Consistent marginals for the spin-(3/2, ½) Heisenberg comb

Each cell n ∈ ℤ has spins aₙ and bₙ of lengths 3/2 and ½ (ħ = 1), and

H = Σₙ [−aₙ·aₙ₊₁ + 2 aₙ·bₙ].

Bound the ground-state energy per cell, e, by requiring a cluster's density matrix to look translation invariant.

Gaps and percentages come from the printed, rounded numbers, unless stated otherwise.

On the consecutive sites a₁, b₁, a₂, b₂, a₃ (written a₁…a₃), sharing each term equally among its copies gives

K = −(1/2) (a₁·a₂ + a₂·a₃) + a₁·b₁ + a₂·b₂,

whose translates add up to H. The lowest sectors of K begin at −2.898 for total spin 3/2 (13 multiplets), −3.677 for 5/2 (12) and −4.45873 for 7/2 (8). So e ≥ −4.4588 (bounds are verified and rounded outwards). Averaged over translations, the true state has the same reduced density matrix (marginal) on a₁b₁a₂ and a₂b₂a₃, and minimizing ⟨K⟩ under that condition raises the bound to −4.3984. To see what matters, each row below requires one more operator to have the same mean on all its copies in the cluster. Each was picked for its gain and simplicity, from up to 13 tried at that step.

operator | copies' means in the previous optimal density matrix | e ≥ | part of the full gain so far | lost if only this row is dropped (from unrounded values)
aₙ·aₙ₊₁ | 2.03, 2.15 | −4.4421 | 28% | 80%
bₙ·aₙ₊₁ | −0.70, −0.62 | −4.4255 | 55% | 68%
aₙ·bₙ | −1.195, −1.137 | −4.3985 | 99.8% | 45%

The multipliers of these conditions add terms that cancel between translates. Rounded, they give the certificate

K′ = −1.1 a₁·a₂ + 0.1 a₂·a₃ + 0.4 a₁·b₁ + 1.6 a₂·b₂ − 0.45 b₁·a₂ + 0.45 b₂·a₃.

The lowest sectors of K′ begin at −4.358 for total spin 3/2, −4.389 for 5/2 and −4.39944 for 7/2. So e ≥ −4.3995. The last row's −4.3985 uses the multipliers before rounding, and the full −4.3984 uses all the conditions, in separate certificates.

Matrix-product states of bond dimension χ give e ≤ −4.334 (χ = 2), −4.3759 (χ = 4) and −4.3767 (χ = 8 to 32). The best product state found has −3.7500, so the correlation energy is about 0.6267. The table's three lower bounds impose no condition, equal means for the terms of H, and equal marginals. The gap from the third to −4.3767 is given relative to the correlation energy.

best cluster tried of each length | states | no condition | terms of H | marginals | gap | time
a₁b₁a₂ | 32 | −4.529 | −4.529 | −4.529 | 24% | 0.08 s
a₁…b₂ | 64 | −4.458 | −4.458 | −4.458 | 13% | 0.08 s
a₁…a₃ | 256 | −4.4588 | −4.440 | −4.3984 | 3.5% | 0.2 s
a₁…b₃ | 512 | −4.423 | −4.410 | −4.3983 | 3.4% | 0.3 s
a₁…a₄ | 2048 | −4.432 | −4.408 | −4.3831 | 1.0% | 0.7 s
a₁…b₄ | 4096 | −4.410 | −4.395 | −4.3831 | 1.0% | 2 s

Hence −4.3831 ≤ e ≤ −4.3767. The lower bound comes from the marginals on a₁…b₄, by a separate certificate that is not printed. On a₁…b₄, operators outside H close 65% of the gap left at −4.395.

uncertified mean | optimum on 5 spins | on 8 | trial state
aₙ·aₙ₊₁ | 2.078 | 2.057 | 2.044
aₙ·bₙ | −1.160 | −1.163 | −1.166
bₙ·aₙ₊₁ | −0.679 | −0.664 | −0.656

With coefficient g on O = aₙ·bₙ, equal marginals within a₁…a₄ and freshly optimized trial states with χ ≤ 16 give:

g | e ≥ | e ≤ | product state | gap | ⟨O⟩ at the optimum | in the trial state
0.5 | −2.726 | −2.713 | −2.625 | 15% | −1.012 | −1.011
1 | −3.252 | −3.241 | −3.000 | 4.6% | −1.088 | −1.093
2 | −4.3831 | −4.3767 | −3.7500 | 1.0% | −1.163 | −1.166
3 | −5.5646 | −5.5607 | −4.5000 | 0.37% | −1.196 | −1.198
4 | −6.7703 | −6.7678 | −5.2500 | 0.16% | −1.213 | −1.214